Three different atoms in a one-dimensional trap

Atoms A, B and C of masses 6, 4 and 1 move on a continuous line, each in a harmonic trap with ħ = ω = 1. Pairs repel by gδ(x − x′), with g(AB) = 10, g(AC) = 10 and g(BC) = 3. E is the second level of odd parity of the internal motion, without the centre of mass's ½.

Bounds are rounded outwards (lower ones down, upper ones up). Gaps come from the printed numbers.

In mass-scaled coordinates this is a plane oscillator, where a pair of reduced mass μ makes a δ line of strength γ = g√μ: 10√(12/5) = 15.492 for AB, 10√(6/7) = 9.2582 for AC and 3√(4/5) = 2.6833 for BC. Each ordering fills a wedge of angle φ, with cos²φ = (12/5) × (6/7)/6² = 2/35 (76.17°) for BAC, cos²φ = (12/5) × (4/5)/4² = 3/25 (69.73°) for ABC and cos²φ = (6/7) × (4/5)/1² = 24/35 (34.10°) for ACB. Free levels are 2, 2, 4, 4, 4, 4, 6, 6, …, and hard cores on all three pairs give 1 + 180°/69.73° in ABC, so 2 ≤ E ≤ 3.582.

In the free states with (1, 0) and (0, 1) quanta along and across AB, √π V = 15.492 × [[1, 0], [0, 0]] + 9.2582 × [[2/35, 0.2321], [0.2321, 33/35]] + 2.6833 × [[3/25, −0.3250], [−0.3250, 22/25]] ≈ [[16.343, 1.277], [1.277, 11.090]], with eigenvalues 10.796 and 16.637, so first order estimates 2 + 16.637/√π = 11.386, beyond even the hard-core value.

Weinstein weakens each line by letting it act on only n Hermite modes. With G their free resolvent, each negative eigenvalue of 1/γ + G(ε) is a level lifted above ε. Take ε = 3.24 and the mode x exp(−x²/2), which leaves 1.74 for the motion across. On one line G = Γ(−0.62)/2Γ(−0.12) = 0.2085. Between lines whose directions differ by θ, √π G = Σⱼ C(2j, j) 4⁻ʲ cos²ʲ⁻¹θ (cos²θ − 2j sin²θ)/(2j + 2 − ε):
AB and AC, θ = 76.17°: √(2/35) × [−1/1.24 − (32/35)/0.76 − (39/490)/2.76 − (1/175)/4.76 − 0.000382/6.76 + …], so the whole series gives G = −0.2751
AB and BC, θ = 69.73°: √(3/25) × [−1/1.24 − (41/50)/0.76 − (153/1000)/2.76 − 0.0232/4.76 − 0.00327/6.76 + …], so G = −0.3804
AC and BC, θ = 180° − 34.10°: −√(24/35) × [−1/1.24 + (1/35)/0.76 − (36/245)/2.76 − (216/1225)/4.76 − 0.161/6.76 + …], so G = 0.4328.
On AB, AC and BC, 1/γ + G = [[0.0645 + 0.2085, −0.2751, −0.3804], [−0.2751, 0.1080 + 0.2085, 0.4328], [−0.3804, 0.4328, 0.3727 + 0.2085]], with eigenvalues −0.0045, 0.023 and 1.15. Of two free levels under 3.24, one can stay, so E ≥ 3.24. At 3.29, [[0.319, −0.282, −0.389], [−0.282, 0.363, 0.418], [−0.389, 0.418, 0.627]] lifts zero of two, too few.

Rayleigh–Ritz with polynomials in each wedge's polar coordinates gives upper bounds. Gaps are relative to the shift from 2, about 1.29.
n | trial functions | lower | upper | gap | time
1 | hard cores | 3.24 | 3.59 | 27% | 0.13 s
2 | 18 | 3.288 | 3.307 | 1.5% | 0.15 s
4 | 60 | 3.29117 | 3.29155 | 0.029% | 0.17 s
8 | 126 | 3.291463 | 3.291514 | 0.0040% | 0.25 s
16 | 270 | 3.2915047 | 3.2915131 | 0.00065% | 0.55 s
32 | 432 | 3.2915115 | 3.2915131 | 0.00012% | 1.5 s
So 3.2915115 ≤ E ≤ 3.2915131. Eight modes give 3.284 without AB (whose trial ⟨V⟩ is 0.011), 3.266 without AC (whose trial ⟨V⟩ is 0.036) and 3.242 without BC (whose trial ⟨V⟩ is 0.183).

The same methods enclose the other low levels of this symmetry.
level | free | bounds (lower at n = 8) | all cores hard
lowest | 2 | [3.236532, 3.236589] | 1 + 180°/76.17° ≈ 3.363 in BAC
third | 4 | [5.149295, 5.149393] | 3 + 180°/76.17° ≈ 5.363 in BAC
fourth | 4 | [5.20692, 5.20715] | 3 + 180°/69.73° ≈ 5.581 in ABC
fifth | 4 | [5.32163, 5.32176] | 1 + 360°/76.17° ≈ 5.726 in BAC
sixth | 4 | [5.564550, 5.564552] | 1 + 360°/69.73° ≈ 6.163 in ABC

Scaling all couplings:
g(AB), g(AC), g(BC) | lower at n = 16 | upper
1, 1, 0.3 | 2.5976599 | 2.5976608
5, 5, 1.5 | 3.1355981 | 3.1356034
20, 20, 6 | 3.422696 | 3.422708
100, 100, 30 | 3.547631 | 3.547644